Weighted clusters for the spin-1/2 Heisenberg model in a field on a five-coordinated tetragonal net, J = (0.4, 1, 0.4), h = 2

Spins 1/2 sit on an infinite five-coordinated tetragonal net. Its 3D cell has eight sites (A1 to A8), and A8(1,0,1) is A8 shifted by (1,0,1) cells. Each cell's 20 bonds form three symmetry classes:
class 1, J₁ = 0.4: A1–A2, A3–A4, A5–A6, A7–A8(1,0,1) (making dimers)
class 2, J₂ = 1: A1–A5, A1–A5(−1,0,0), A2–A3, A2–A3(0,1,0), A4–A8, A4–A8(1,0,0), A6–A7, A6–A7(0,1,0) (making chains)
class 3, J₃ = 0.4: A1–A2(−1,0,0), A1–A2(0,1,0), A3–A4(−1,0,0), A3–A4(0,−1,0), A5–A6(−1,0,0), A5–A6(0,−1,0), A7–A8(0,0,1), A7–A8(1,1,1) (making chains)
H = Σ J Sᵢ·Sⱼ − h Σ Sᶻᵢ counts each bond once, with h = 2 and ħ = 1. Bound the ground-state energy per site, e.

Bounds are rounded outwards (lower ones down, upper ones up), and a tiny safety margin can shift even round values. Unless stated otherwise, gaps and percentages come from the printed numbers.

Let c₁, c₂, c₃ be the means of ⟨S·S⟩ over each class and m that of ⟨Sᶻ⟩ over the sites. Then e = 0.2 c₁ + c₂ + 0.4 c₃ − 2m. Let each bond take the field 0.625 |J| from each end. One bond splits by its total Sᶻ, with levels −0.3, 0.1, −0.15, 0.35 in classes 1 and 3; −0.75, 0.25, −0.375, 0.875 in class 2. Term by term, e ≥ −(3/2) × 0.3 − 0.75 = −1.2000.

Any state bounds e from above. These repeat a unit along the given cell vectors, perhaps with commuting or disjoint gates on top, so that interval arithmetic can evaluate them on the infinite lattice.
optimized unit | repeated by | e ≤
eight unentangled spins | (1,0,0) (0,1,0) (0,0,1) | −0.7125 + 10⁻⁶
eight spins with 20 commuting gates exp(−iθSᶻSᶻ), one a bond, in local axes | (1,0,0) (0,1,0) (0,0,1) | −0.7535
two 12-site clusters | (1,2,0) (1,−1,0) (0,1,1) | −0.7459
one 16-site cluster joined by four 4-site gates | (1,1,0) (1,−1,0) (0,0,1) | −0.7580

For Anderson's cluster bound, spread one cell's total couplings, 1.6 for c₁, 8 for c₂, 3.2 for c₃ and −16 for m, over the matching terms in a cluster, to make an operator W. Averaged over its symmetry copies, ⟨W⟩ = 8e in the ground state, so e ≥ λ/8 for its lowest eigenvalue λ. The weights can be tuned, and other terms added with weights that cancel over equivalent places, since neither changes that average. These are six of 50 clusters tried with tuned weights, each the best trade-off of bound and simplicity in its size range, except V, picked as a weaker contrast:
I, a square with two of its twelve neighbours: A1, A2, A1(1,0,0), A5, A6, A5(1,0,0)
II, A1 with its five neighbours and two further sites: A1, A2, A5(−1,0,0), A5, A2(−1,0,0), A2(0,1,0), A6(−1,0,0), A1(1,0,0)
III, a class-2 bond with seven of its eight neighbours and one further site: A1, A5, A2, A1(1,0,0), A5(−1,0,0), A6(−1,0,0), A6, A2(0,1,0), A2(−1,0,0), A1(−1,0,0)
IV, a class-1 bond with its eight neighbours and two further sites: A1, A2, A5, A3(0,1,0), A1(1,0,0), A2(0,1,0), A1(0,−1,0), A2(−1,0,0), A3, A5(−1,0,0), A1(−1,0,0), A2(0,−1,0)
V, a hexagon with six of its 16 neighbours: A1, A2, A1(1,0,0), A2(1,1,0), A1(1,1,0), A2(0,1,0), A5, A3(0,1,0), A1(0,1,0), A2(1,0,0), A5(0,1,0), A3(1,1,0)
VI, a class-1 bond with its eight neighbours and four further sites: A1, A2, A5, A3(0,1,0), A1(1,0,0), A2(0,1,0), A1(0,−1,0), A2(−1,0,0), A3, A5(−1,0,0), A1(−1,0,0), A2(0,−1,0), A4, A6(−1,0,0)

The table has certified lower bounds on e, with the number of free weights in brackets. The gap is from a row's best bound to the best trial state's energy, relative to that energy's magnitude, 0.7580.
cluster | sites | bonds by class | equal weights | tuned weights | added pair terms | added three-site terms | gap | seconds
I | 6 | 2+3+2 | −0.9335 | −0.8413 (9) | −0.8365 (21) | −0.8365 (37) | 10% | 0.3
II | 8 | 2+3+4 | −1.0765 | −0.8136 (13) | −0.8066 (37) | −0.8057 (85) | 6.3% | 2
III | 10 | 4+4+4 | −1.0643 | −0.8026 (18) | −0.7954 (66) | −0.7941 (214) | 4.8% | 46
IV | 12 | 3+8+4 | −0.8916 | −0.7976 (10) | −0.7902 (32) | −0.7897 (60) | 4.2% | 20
V | 12 | 4+8+4 | −0.8500 | −0.8244 (11) | −0.8165 (39) | −0.8153 (95) | 7.6% | 10
VI | 14 | 5+8+6 | −0.9217 | −0.7935 (13) | −0.7847 (49) | not run | 3.5% | 26
On VI, tuned weights close 78% of the gap from −0.9217 and added pair terms 5.4%. The 10 sites of III beat the 12 of V by 0.0212.

Number the sites of IV from 1 to 12. Each row's terms share its weight evenly.
for | terms | equal weight | mean in a ground state of that W | tuned weight
c₁ | 1–2 | 8/15 | −0.126 | 1.69
c₁ | 7–12, 8–11 | 16/15 | 0.184 | −0.09
c₂ | 1–3, 2–4 | 2 | −0.371 | 2.98
c₂ | 1–10, 2–9 | 2 | −0.391 | 2.96
c₂ | 3–5, 4–6 | 2 | 0.100 | 1.29
c₂ | 9–12, 10–11 | 2 | 0.126 | 0.77
c₃ | 1–6, 2–5 | 1.6 | −0.286 | 1.82
c₃ | 1–8, 2–7 | 1.6 | −0.249 | 1.38
m | 1, 2 | −8/3 | −0.125 | −8.19
m | 3, 4 | −8/3 | 0.385 | −2.73
m | 5, 6 | −8/3 | 0.428 | −1.78
m | 7, 8 | −8/3 | 0.456 | −0.54
m | 9, 10 | −8/3 | 0.380 | −2.38
m | 11, 12 | −8/3 | 0.477 | −0.38
Equal weights let m be −0.125 on site 1 but 0.477 on the equivalent site 11. Tuning gives these two terms the weights −4.1 and −0.19, and both means become 0.243 in a mixture of the tuned W's lowest states. For total Sᶻ = 0, 1, 2, 3, 4, W's lowest levels are −6.1778, −6.3255, −6.3820, −6.3804, −6.3076, and no other sector goes below the least of them. With these rounded weights, interval Cholesky factorization proves W ≥ −6.3821, so e ≥ −0.7978. The table's −0.7976 comes from a separate certificate, with the weights tuned to seven decimals.

That optimum still tells apart operators that the lattice makes equivalent. Added terms equalize the sets (a), (b) and (c) in turn, each the best of up to four tried, using four of the 22 further free weights.
set | added terms | mean just before its turn | weight
(a) | SˣSˣ + SʸSʸ on 1–5, 2–6 | 0.174 | −0.18
(a) | SˣSˣ + SʸSʸ on 1–11, 2–12 | 0.163 | −1.05
(a) | SˣSˣ + SʸSʸ on 3–10, 4–9 | 0.198 | 1.23
(b) | Sᶻ₁Sᶻ₂ | 0.032 | −0.86
(b) | Sᶻ₇Sᶻ₁₂, Sᶻ₈Sᶻ₁₁ | 0.052 | 0.86
(c) | SˣSˣ + SʸSʸ on 1–4, 2–3 | 0.167 | −0.49
(c) | SˣSˣ + SʸSʸ on 7–9, 8–10 | 0.196 | 0.49
The 14 earlier weights are now 2.03, −0.43, 3.59, 3.36, 0.92, 0.13, 1.56, 1.64, −9.23, −2.7, −1.4, −0.65, −1.77, −0.25. With this rounding, W ≥ −6.3376, so e ≥ −0.7922, a gain of 0.0056. With unrounded weights, the three steps bring 47%, 37% and 16% of the gain. The table's −0.7902 comes from a separate certificate, with all 32 free weights tuned to seven decimals.

The best lower bound is the table's entry for VI with added pair terms, whose certificate isn't printed. So −0.7847 ≤ e ≤ −0.7580, which is 0.0455 to 0.0722 below the unentangled state's −0.7125.
uncertified mean | optimum of cluster VI | best trial state | difference × coefficient in e
c₁ | −0.1401 | −0.1056 | 0.0069
c₂ | −0.2047 | −0.1824 | 0.0223
c₃ | −0.1526 | −0.1040 | 0.0194
m | 0.2455 | 0.2565 | −0.0220
The last column adds up to 0.0266, which differs from cluster VI's gap of 0.0267 owing to rounding.

Retuning cluster IV, without added terms, at other values of h gives these bounds, beside its uncertified means:
h | e ≥ | c₁ | c₂ | c₃ | m
0.5 | −0.5911 | −0.26 | −0.41 | −0.27 | 0.05
1 | −0.6286 | −0.24 | −0.38 | −0.26 | 0.10
1.5 | −0.6969 | −0.21 | −0.31 | −0.23 | 0.17
2.5 | −0.9356 | −0.06 | −0.09 | −0.08 | 0.32
3 | −1.1167 | 0.08 | 0.08 | 0.08 | 0.42
4 | −1.6001 | 0.25 | 0.25 | 0.25 | 0.50
Used as a trial state at another h, the original ground state has energy e + (−m)(h − 2), which can't be below that row's bound. Since e ≤ −0.7580, h = 2.5 gives m ≤ (−0.9356 + 0.7580)/(−0.5) ≤ 0.356 and h = 1 gives m ≥ (−0.6286 + 0.7580)/1 ≥ 0.129.